Where the heavier nuclei go in HeH₅⁶⁺ as a piece of the diamond lattice

Sites 1–6 are fixed at (0,0,2), (0,2,0), (1,1,1), (2,0,0), (2,2,2) and (3,3,1), in units of 1.4/√3. Arrangement I has He on 1; II has He on 2; III has He on 3; IV has He on 5; V has He on 6. The other sites hold protons. An electron in ℝ³ has H = −½Δ − Σ Zᵢ/rᵢ in atomic units, Zᵢ being the 6 charges and rᵢ its distances to them. How do I, II, III, IV and V rank by the ground energy E, and by E + U with the nuclear repulsion U?

Bounds are rounded outwards (lower ones down, upper ones up). Differences and the percentage come from the printed bounds.

First, each one's point group, its repulsion, and the upper bound from an atomic orbital exp(−Zᵢrᵢ) on the best site:
I (Cs): U = 6/1.4 + 10/√(15.68/3) + 2/√(21.56/3) + 2/√(37.24/3) is in [9.97350, 9.97351]. Site 1 feels the potential 1/1.4 + 3/2.29 + 1/3.52 ≈ 2.31, and gives E ≤ −4.29.
II (C₁): U = 6/1.4 + 10/√(15.68/3) + 3/√(21.56/3) + 1/√(37.24/3) is in [10.06270, 10.06271]. Site 2 feels the potential 1/1.4 + 3/2.29 + 1/2.68 ≈ 2.40, and gives E ≤ −4.38.
III (Cs): U = 9/1.4 + 8/√(15.68/3) + 2/√(21.56/3) + 1/√(37.24/3) is in [10.95771, 10.95772]. Site 3 feels the potential 4/1.4 + 1/2.29 ≈ 3.29, and gives E ≤ −5.25.
IV (Cs): U = 7/1.4 + 10/√(15.68/3) + 2/√(21.56/3) + 1/√(37.24/3) is in [10.40396, 10.40397]. Site 5 feels the potential 2/1.4 + 3/2.29 ≈ 2.74, and gives E ≤ −4.71.
V (Cs): U = 6/1.4 + 8/√(15.68/3) + 4/√(21.56/3) + 2/√(37.24/3) is in [9.84473, 9.84474]. Site 6 feels the potential 1/1.4 + 1/2.29 + 2/2.68 + 1/3.52 ≈ 2.18, and gives E ≤ −4.17.

By Lieb's monotonicity theorem, E can't fall if none of the 15 distances shrinks. No matching of equal nuclei does that for any two of I, II, III, IV and V.

Write E = −k²/2. Relative to −½Δ + k²/2, each k/rᵢ has the eigenvalue 1/n on the nth shell of Sturmians (hydrogen orbitals with exponent k) about its site. Raising these to 1/(N+1) past shell N can only strengthen the attraction, and dropping them only weaken it, so finite matrices enclose E (Birman–Schwinger). The table has these enclosures, and how many of the 10 pairs they order.
N | I | II | III | IV | V | by E | by E+U | time
2 | [−6.75, −2.93] | [−6.75, −2.95] | [−6.82, −3.39] | [−6.78, −3.11] | [−6.75, −2.81] | 0 | 0 | 0.2 s
4 | [−4.93, −4.19] | [−4.95, −4.26] | [−5.49, −4.87] | [−5.15, −4.45] | [−4.85, −4.02] | 1 | 0 | 0.2 s
6 | [−4.67, −4.45] | [−4.72, −4.53] | [−5.35, −5.18] | [−4.95, −4.75] | [−4.52, −4.28] | 8 | 3 | 0.6 s
8 | [−4.612, −4.517] | [−4.674, −4.590] | [−5.314, −5.242] | [−4.906, −4.819] | [−4.45, −4.34] | 9 | 6 | 2.4 s

N = 8 leaves open I/II in E, and I/II, I/V, II/V, IV/V in E + U. The ground state is invariant under its point group, and the same shells give a floor ρ under the second invariant level. So an invariant Gaussian trial function with variance σ² has Temple's E ≥ ⟨H⟩ − σ²/(ρ − ⟨H⟩).
I: 441 functions (25 s) give E ≤ ⟨H⟩ ≤ −4.572917 and σ² ≤ 0.000107; with ρ = −3.86, E(I) ≥ −4.572917 − 0.000107/0.712917 ≥ −4.57307.
II: 678 functions (33 s) give E ≤ ⟨H⟩ ≤ −4.638825 and σ² ≤ 0.000103; with ρ = −3.85, E(II) ≥ −4.638825 − 0.000103/0.788825 ≥ −4.63896.
IV: 441 functions (25 s) give E ≤ ⟨H⟩ ≤ −4.871173 and σ² ≤ 0.000112; with ρ = −3.89, E(IV) ≥ −4.871173 − 0.000112/0.981173 ≥ −4.87129.
V: 441 functions (25 s) give E ≤ ⟨H⟩ ≤ −4.403519 and σ² ≤ 9.10×10⁻⁵; with ρ = −3.95, E(V) ≥ −4.403519 − 9.10×10⁻⁵/0.453519 ≥ −4.40372.

With the best bounds above, the differences in E are IV − III in [0.378, 0.443], II − IV in [0.23221, 0.23247], I − II in [0.06575, 0.06605] and V − I in [0.16919, 0.16956]. So III < IV < II < I < V. The widest enclosure is 7.6% of the least difference between III and V, 0.84628. The differences in E + U are II − I in [0.02314, 0.02346], V − II in [0.01712, 0.01749], IV − V in [0.09144, 0.09179] and III − IV in [0.110, 0.176]. So I < II < V < IV < III. I beats V and II beats V in spite of more repulsion.